The kinetic energy of carbon disulfide from density matrices under an energy cap

Carbon disulfide, CS₂, is linear, in the order S–C–S along z. It has S–C = 1.56 Å. Ĥ is the Coulomb Hamiltonian of 10 electrons (28 more are frozen) in 9 orbitals: 5σu² 2πu⁴ 2πg⁴ of Hartree–Fock (RHF) in cc-pVDZ, and the 4 virtual combinations closest to the STO-3G space. Its rounded integrals define a finite-basis problem, not the continuum one. Energies are in mEh, with totals counted from E(RHF) = −832.926 Eh. The Fock levels are 5σu −580 (77% on S), 2πu −524 (57% on S), 2πg −372 (100% on S), 3πu 152 (56% on C), 7σg 371 (62% on S) and 6σu 696 (57% on S). Percentages are uncertified weights of orbitals on sets of like atoms and, below, of vectors in excitations i → a of the RHF determinant (only the largest are listed).

ψ is the lowest of 726 ¹Ag states (in D₂h), and A is the kinetic energy, ½Σp² over the 10 active electrons (in Eh). Operators are projected on these states. Enclose ⟨A⟩ in ψ by semidefinite programs over the 288 elements of the one- and two-electron density matrices, given the electron number N, the spin S and an upper bound U on the energy. Bounds are rounded outwards. Widths are taken from the printed bounds; other table entries, intermediate steps and diagnostics use unrounded values.

The one-electron matrix of A has the rounded eigenvalues 1.22 (×2), 1.76 (×2), 2.1, 2.72 (×2), 3.83, 4.1. Filling the unrounded ones from either end with 5 pairs gives A₋ = 16.1 ≤ A ≤ A₊ = 31. Shell by shell, RHF gives 2×2.105 (5σu) + 4×1.396 (2πu) + 4×1.763 (2πg) ≈ 16.85. Every state has ⟨O†O⟩ ≥ 0 for O ~ aa (D), a†a† (Q) and a†a (G), and ⟨O†O + OO†⟩ ≥ 0 for aaa (T1) and a†aa (T2). For O ~ a†a that keep its spin and spatial symmetry, the eigenstate ψ also obeys 3 Brillouin equations ⟨[Ĥ, O]⟩ = 0 (B) and, being the lowest, stability, ⟨[O†, [Ĥ, O]]⟩ ≥ 0 (St). So ⟨A⟩ lies between the extremes of A over all density matrices that pass these tests and have ⟨Ĥ⟩ ≤ U; no gap is needed. With U = −86.34, from full CI, verified dual solutions give these intervals, whose widths are in units of 0.102, the distance from RHF's 16.848 to the uncertified true 16.950:
conditions | largest block | seconds | energy ≥ | ⟨A⟩ | width
D and occupations ≤ 2 | 12 | 0.33 | −3773 | [16.1, 30.6] | 140
DQ | 12 | 0.46 | −583 | [16.3, 24.3] | 78
DQG | 15 | 0.93 | −98 | [16.76, 17.26] | 4.9
DQG + B | 15 | 1.0 | −98 | [16.87, 17.19] | 3.1
DQG + T1 + T2 | 98 | 23 | −86.95 | [16.90, 17.02] | 1.2
DQG + T1 + T2 + B | 98 | 23 | −86.95 | [16.926, 16.987] | 0.60

B removes 36% of the DQG width. It cannot raise the energy bound, since the relaxed set is closed under orbital rotations. T1 and T2 take the distance from that bound to U from 11.66 to 0.61, for which a square-root law predicts a width of 0.5×√(0.61/11.66) ≈ 0.11; it is 0.12. Keeping occupations between 0 and 2, DQG + B gives [16.86, 17.27] without D, [16.84, 17.35] without Q and [16.7, 24.3] without G.

On states of this N and S, with the squares O†O sorted by O's spin, the DQG certificates read, with rounded multipliers, A − 16.76 ⪰ 0.00930(U − Ĥ) + squares, whose mean in ψ includes 65% from singlet G, 13% from triplet Q and 9.2% from triplet G; and 17.26 − A ⪰ 0.0134(U − Ĥ) + squares, whose mean in ψ includes 54% from singlet G, 17% from singlet Q and 12% from singlet D. DQG's extreme one-electron density matrices (uncertified) differ most in:
element | of A | at the minimum | in ψ | at the maximum
2πu–3πu | 0.48 | −0.132 | −0.039 | 0.038
3πu (one orbital) | 2.54 | 0.059 | 0.067 | 0.101
2πg (one orbital) | 1.76 | 1.972 | 1.965 | 1.938
7σg | 3.83 | 0.012 | 0.012 | 0.045
The minimum has |⟨[Ĥ, O]⟩| = 160 for the rotation of 2πu into 3πu, and a violated doublet T2 condition, led by a†(6σu) a(6σu) a(3πu). The maximum has |⟨[Ĥ, O]⟩| = 140 for the rotation of 2πu into 3πu, and a violated doublet T2 condition, led by a†(7σg) a(7σg) a(2πu).

Looser caps give these intervals, beside the extremes over genuine states under the same cap:
cap U | all ¹Ag states (uncertified) | DQG | DQG + B | DQG + B + St
none | – | [16.1, 31.0] | [16.8, 29.5] | [16.8, 28.3]
0 (RHF) | [16.4, 17.8] | [16.4, 18.0] | [16.82, 17.82] | [16.82, 17.82]
−78.0 (CISD) | [16.76, 17.17] | [16.69, 17.36] | [16.85, 17.27] | [16.85, 17.27]
−86.34 (full CI) | [16.943, 16.958] | [16.76, 17.26] | [16.87, 17.19] | [16.87, 17.19]

Under the RHF cap, DQG + B gives a narrower interval than perfect knowledge of which density matrices belong to states would. With no cap, B and St leave 77% of DQG's interval, and B alone 85%. The RHF value, 16.8478, is first excluded by DQG + B, and DQG + T1 + T2 + B proves that correlation in this space raises ⟨A⟩ by 0.078 to 0.140 Eh.